Quantum Max Cut on a ring of 8 with one edge capped

On 9 qubits, hᵢⱼ = (1 − SWAPᵢⱼ)/2 projects on a singlet. Bound the top eigenvalue λ of Σ hᵢⱼ over the 10 edges 1–2, 1–8, 1–9, 2–3, 2–9, 3–4, 4–5, 5–6, 6–7, 7–8.

Bounds are rounded outwards (lower ones down, upper ones up). Percentages come from the printed bounds, and the share of λ that the matching achieves is rounded down.

Any state's score bounds λ from below. A maximum cut, {1,3,5,7,9} | {2,4,6,8}, misses 1–9, and scores 9/2 as a product state. Singlets on the matching 1–9, 2–3, 4–5, 6–7 leave 1/4 on the other edges, and score 4 + 6/4 = 5.5.

From above, a star of d edges has Σh ≤ (d+1)/2, so the positive parts of 2⟨h⟩ − 1 form a fractional matching. Its dual, yᵢ + yⱼ ≥ 1 with y = 1/2 on every vertex, gives λ ≤ (10 + 4.5)/2 = 7.25.

Squares of Hermitian operators are nonnegative, and expand by h² = h and {hᵢⱼ, hᵢₖ} = (hᵢⱼ + hᵢₖ − hⱼₖ)/2. Images are under (1 2)(3 8)(4 7)(5 6).
  (4 − 2h₃₄ − 3h₄₅)² = 16 − 9h₃₄ − 12h₄₅ − 3h₃₅, weight 1, 2 images
  (4 − 3h₄₅ − 2h₅₆)² = 16 − 12h₄₅ − 9h₅₆ − 3h₄₆, weight 2, 2 images
  (4 − 3h₁₈ − 2h₇₈)² = 16 − 12h₁₈ − 9h₇₈ − 3h₁₇, weight 3, 2 images
  (3 − 2(h₁₂ + h₁₉ + h₂₉))² = 9 − 6(h₁₂ + h₁₉ + h₂₉), weight 6
The weighted sum is ≥ 0, with constant 2×16 + 2×2×16 + 2×3×16 + 6×9 = 246. Dropping non-edges, each coefficient of −h should reach 36:
  1–2: 6×6 = 36
  1–8, 2–3: 3×12 = 36
  1–9, 2–9: 6×6 = 36
  3–4, 7–8: 9 + 3×9 = 36
  4–5, 6–7: 12 + 2×12 = 36
  5–6: 2×2×9 = 36
So λ ≤ 246/36 < 6.8334.

Diagonalization certifies 6.31226 ≤ λ ≤ 6.31227. Measured from the lower end, the stars are 15% off and these squares 8.3%. At level k of a hierarchy, a semidefinite program finds the best sum of squares of degree-k polynomials in Paulis or swaps:
  Pauli level 1 (20 moments): λ ≤ 8.8254, 40% off
  swap level 1 (218 moments): λ ≤ 6.4921, 2.8% off
  Pauli level 2 (218 moments, 0.1 s): λ ≤ 6.3827, 1.1% off
  swap level 1 plus products of two edges (449 moments, 0.3 s): λ ≤ 6.31289, 0.010% off

Uncertified ⟨h⟩ at swap level 1 (in brackets, the top eigenstate), for one edge of each symmetry class: 0.36 (0.47) on 1–2, 0.78 (0.77) on 1–8, 0.55 (0.46) on 1–9, 0.65 (0.61) on 3–4, 0.77 (0.78) on 4–5, 0.65 (0.61) on 5–6. The relaxation puts 12.120 on the 36 pairs within {1…9}, where a total spin ≥ 1/2 allows (9 − 1)(9 + 3)/8 = 12. That constraint alone gives 6.4820, closing 6% of the gap.

Total spin 9/2 scores 0. For each lower total spin S, the top eigenvalue, and its bound from swap level 1 with ⟨hS²⟩ = S(S+1)⟨h⟩ imposed:
  S = 7/2, irrep [8,1], dimension 9 − 1 = 8: x/2 ≈ 2.254, where x⁴ − 11x³ + 41x² − 58x + 23 = 0; bound 2.291
  S = 5/2, irrep [7,2], dimension 36 − 9 = 27: 4.140; bound 4.334
  S = 3/2, irrep [6,3], dimension 84 − 36 = 48: 5.593; bound 5.804
  S = 1/2, irrep [5,4], dimension 126 − 84 = 42: 6.312; bound 6.469
Only S = 1/2 has a bound reaching λ.

By the printed squares alone, the matching achieves 5.5/6.8334 ≥ 80.4% of λ. With an integral matching the star formula would read (10 + 4)/2 = 7, and the squares prove that too.